Building the Kantorovich potential of five electrons on 9 sites of a square lattice

A finite lattice model has five electrons, at most one per site. The sites are A (0,0), B (1,0), C (0,1), D (1,1), E (2,1), F (1,2), G (2,2), H (1,3), J (2,3):

  A B
  C D E
    F G
    H J

The Coulomb pair energy 120/r is rounded to w = 120, 85, 60, 54, 42, 40, 38, 33 at squared distances r² = 1, 2, 4, 5, 8, 9, 10, 13. The mean occupations are ρ = A 0.9, B 0.7, C 0.8, D 0.6, E 0.4, F 0.5, G 0.4, H 0.4, J 0.3. A plan is a mixture of configurations (lists of occupied sites) with these means, and V is the least mean repulsion of any plan. No quantum state with these occupations has less.

The pair energies are
    B   C   D   E   F   G   H   J
A 120 120  85  54  54  42  38  33
B      85 120  85  60  54  40  38
C         120  60  85  54  54  42
D             120 120  85  60  54
E                  85 120  54  60
F                     120 120  85
G                          85 120
H                             120

Given any potential u on the sites, call a configuration's repulsion minus its sum of u its net energy. If c is the lowest of the 126 net energies, averaging gives V ≥ c + Σ u_i ρ_i. Start from the Hartree potential Σ_{j≠i} w_ij ρ_j, rounded: u = A 322, B 361, C 362, D 439, E 358, F 386, G 348, H 293, J 285. The lowest is BCEFJ, with c = 685 − 361 − 362 − 358 − 386 − 285 = −1067, so V ≥ −1067 + 1773.6 = 706.6.

If every lowest configuration has at most k electrons in a set S, but ρ(S) > k, raising u on S by δ gains δ(ρ(S) − k), until a fuller configuration ties. Each step scans many sets for an S with a large gain. It lists the configurations that are lowest, then one that ties with them soonest and its present net energy.
1. S = ABC has ρ = 2.4 but gets 2 from BCEFJ. ABCFJ has 3 there, at 722 − 322 − 361 − 362 − 386 − 285 = −994, so δ = 73. Now u = (395, 434, 435, 439, 358, 386, 348, 293, 285), c = −1213, V ≥ 735.8.
2. S = AD has ρ = 1.5 but gets at most 1 from ABCFJ, ABCGH, BCEFJ. ABDGH has 2 there, at 729 − 395 − 434 − 439 − 348 − 293 = −1180, so δ = 33. Now u = (428, 434, 435, 472, 358, 386, 348, 293, 285), c = −1246, V ≥ 752.3.
3. S = CDEFG has ρ = 2.7 but gets 2 from ABCFJ, ABCGH, ABDGH. ABCFG has 3 there, at 794 − 428 − 434 − 435 − 386 − 348 = −1237, so δ = 9. Now u = (428, 434, 444, 481, 367, 395, 357, 293, 285), c = −1264, V ≥ 758.6.
4. S = CDEFH has ρ = 2.7 but gets 2 from ABCFG, ABCFJ, ABCGH, ABDGH. ABCEF has 3 there, at 808 − 428 − 434 − 444 − 367 − 395 = −1260, so δ = 4. Now u = (428, 434, 448, 485, 371, 399, 357, 297, 285), c = −1272, V ≥ 761.4.
5. S = DF has ρ = 1.1 but gets at most 1 from ABCEF, ABCFG, ABCFJ, ABCGH, ABDGH, ACDGH. ABDFJ has 2 there, at 769 − 428 − 434 − 485 − 399 − 285 = −1262, so δ = 10. Now u = (428, 434, 448, 495, 371, 409, 357, 297, 285), c = −1282, V ≥ 762.4.
6. S = BCDEFGHJ has ρ = 4.1 but gets 4 from ABCEF, ABCFG, ABCFJ, ABDFJ, ABDGH, ACDGH. BCDGH has 5 there, at 757 − 434 − 448 − 495 − 357 − 297 = −1274, so δ = 8. Now u = (428, 442, 456, 503, 379, 417, 365, 305, 293), c = −1314, V ≥ 763.2.
7. S = EGJ has ρ = 1.1 but gets 1 from ABCEF, ABCFG, ABCFJ, ABDFJ, ABDGH, ACDGH, BCDGH. ACDEJ has 2 there, at 748 − 428 − 456 − 503 − 379 − 293 = −1311, so δ = 3. Now u = (428, 442, 456, 503, 382, 417, 368, 305, 296), c = −1317, V ≥ 763.5.

The lowest configurations can now be mixed into ρ, and such a plan attains the bound:
probability | configuration | repulsion | sum of u
0.3 | ABCEF | 120 + 120 + 54 + 54 + 85 + 85 + 60 + 60 + 85 + 85 = 808 | 2125
0.2 | ACDGH | 120 + 85 + 42 + 38 + 120 + 54 + 54 + 85 + 60 + 85 = 743 | 2060
0.1 | ABCFJ | 120 + 120 + 54 + 33 + 85 + 60 + 38 + 85 + 42 + 85 = 722 | 2039
0.1 | ABDFJ | 120 + 85 + 54 + 33 + 120 + 60 + 38 + 120 + 54 + 85 = 769 | 2086
0.1 | ABDGH | 120 + 85 + 42 + 38 + 120 + 54 + 40 + 85 + 60 + 85 = 729 | 2046
0.1 | ACDEJ | 120 + 85 + 54 + 33 + 120 + 60 + 42 + 120 + 54 + 60 = 748 | 2065
0.1 | BCDGH | 85 + 120 + 54 + 40 + 120 + 54 + 54 + 85 + 60 + 85 = 757 | 2074
Hence V = 0.3·808 + 0.2·743 + 0.1·722 + 0.1·769 + 0.1·729 + 0.1·748 + 0.1·757 = 763.5, which is 122.9 below the mean field, Σ_{i<j} w_ij ρ_i ρ_j = 886.4. Relative to that 122.9, the gap was 46% initially, 9.1% after step 2, 1.7% after step 4 and 0.24% after step 6.

A state with this density exceeds V by its mean net energy above c. The next configurations are ABCDG (5 above), ACDEH (8 above), ABCDJ (9 above), BCEFJ (9 above), ABCEJ (10 above) and ABCGH (10 above). So any state with this density, quantum or classical, whose repulsion is at most 764 has at least 90% of its probability on the eight lowest ones.